Free energy of a spin-1 Heisenberg cluster of six sites

Quantum spins a, b, c, d, e, f of size 1 have H = ΣJ S·S′ = a·b + b·c + b·e + b·f + c·d. With ħ and Boltzmann's constant 1, bound F = −T ln Z at T = 1.

Bounds are rounded outwards (lower ones down, upper ones up), and the gaps between them come from the printed numbers.

There are 3⁶ = 729 states. With X = S(S + 1) = 2, the means mₙ of Hⁿ over them are m₁ = 0, m₂ = ΣJ²XX′/3 = (5×2²)/3 = 20/3 and, with no triangles, m₃ = −ΣJ³XX′/6 = −(5×2²)/6 = −10/3. Exact integer traces give the next ones as 968/9, −490/3, 22112/9, −59990/9.

Adding angular momenta, b·(a + e + f) ≥ −4 and c·(b + d) ≥ −3, so H ≥ −7. Parallel spins give the ceiling 5.

Z/729 is the mean over the spectrum of φ(x) = exp(−x), whose derivatives alternate in sign. A Gauss, Radau or Lobatto rule replaces the spectrum by a few weighted nodes with the same first K moments. It fixes none, one or both of those two ends as nodes, and the others are the roots of an orthogonal polynomial. By Hermite's remainder it overestimates Z if it has a node at −7, and otherwise underestimates it.
K = 2: Radau gives (20/167) φ(−7) + (147/167) φ(20/21) ≈ 131.3 + 0.3, so F ≥ −11.472.
   Radau gives (15/19) φ(−4/3) + (4/19) φ(5) ≈ 2.9950 + 0.0014, so F ≤ −7.689.
K = 3: Lobatto gives (125/2034) φ(−7) + 0.7963 φ(−6/17) + (233/1638) φ(5) ≈ 67.39 + 1.13 + 0.001, so F ≥ −10.819.
   Gauss, from the roots of 6x² + 3x − 40, gives 0.451813 φ((−3 − √969)/12) + 0.548187 φ((−3 + √969)/12) ≈ 7.765 + 0.053, so F ≤ −8.648.
K = 4: Radau, from the roots of 3495x² − 4059x − 17770, gives 0.03040 φ(−7) + 0.5600 φ(−1.748) + 0.4096 φ(2.909) ≈ 33.34 + 3.22 + 0.02, so F ≥ −10.192.
   Radau, from the roots of 375x² + 1017x − 1394, gives 0.2842 φ(−3.713) + 0.6312 φ(1.001) + (553/6533) φ(5) ≈ 11.65 + 0.23 + 0.0006, so F ≤ −9.066.
K = 5: Lobatto, from the roots of 73965x² + 69825x − 321106, gives 0.01898 φ(−7) + 0.40035 φ(−2.6084) + 0.5175 φ(1.664) + 0.06317 φ(5) ≈ 20.81 + 5.44 + 0.10 + 0.0004, so F ≥ −9.864.
   Gauss, from the roots of x³ + 1.4213x² − 15.423x − 6.1423, gives 0.1599 φ(−4.528) + 0.5697 φ(−0.3882) + 0.2704 φ(3.495) ≈ 14.80 + 0.84 + 0.01, so F ≤ −9.342.
K = 6: Radau, from the roots of x³ − 0.73923x² − 12.913x + 4.8430, gives 0.01204 φ(−7) + 0.2587 φ(−3.433) + 0.5247 φ(0.3711) + 0.2046 φ(3.801) ≈ 13.20 + 8.01 + 0.36 + 0.005, so F ≥ −9.664.
   Radau, from the roots of x³ + 3.9943x² − 8.4449x − 15.707, gives 0.1010 φ(−5.051) + 0.4723 φ(−1.313) + 0.3812 φ(2.369) + 0.04546 φ(5) ≈ 15.77 + 1.76 + 0.04 + 0.0003, so F ≤ −9.457.

Twenty traces took 0.3 s. Gaps are relative to −T ln 729 − F, which is 2.95 at the last row's midpoint, and some odd K are skipped.
K | F ≥ | F ≤ | gap
6 | −9.664 | −9.457 | 7.0%
7 | −9.583 | −9.509 | 2.5%
8 | −9.554 | −9.530 | 0.81%
9 | −9.5427 | −9.5362 | 0.22%
10 | −9.5400 | −9.5382 | 0.061%
12 | −9.539054 | −9.538962 | 0.0031%
14 | −9.5389950 | −9.5389915 | 0.00012%
15 | −9.53899312 | −9.53899252 | 2.0×10⁻⁵%
For the lower bound at K = 6, the bond-by-bond floor −10 gives −10.126, and the floor −6.58 from a certified diagonalization gives −9.622.

Lieb's coherent-state bounds put Z/729 between those of classical spins of lengths S and S + 1. On this tree they are products of sinh(u)/u over bonds, where u is |J|/T times the two lengths. The shorter spins have u = 1 (×5) and the longer ones 4 (×5), so −16.20 ≤ F ≤ −7.39.

The susceptibility has χT = tr M²e^(−H/T)/Z, with M = ΣSᶻ. The same rules bound that trace, on the spectrum weighted by M², and it is divided by the opposite bound on Z. The mean of M² over all states is ΣX/3 = 4, that of M²H is (2/9)ΣJXX′ = 40/9, and higher powers of H give 884/27, 184/3, 14660/27, 74840/81. With K = 12:
T | F ≥ | F ≤ | χT ≥ | χT ≤
4 | −27.217 | −27.216 | 3.102 | 3.103
2 | −14.848 | −14.847 | 2.622 | 2.623
1 | −9.540 | −9.538 | 2.321 | 2.323
1/2 | −7.64 | −7.62 | 2.15 | 2.29
1/4 | −7.13 | −6.94 | 0.99 | 4.34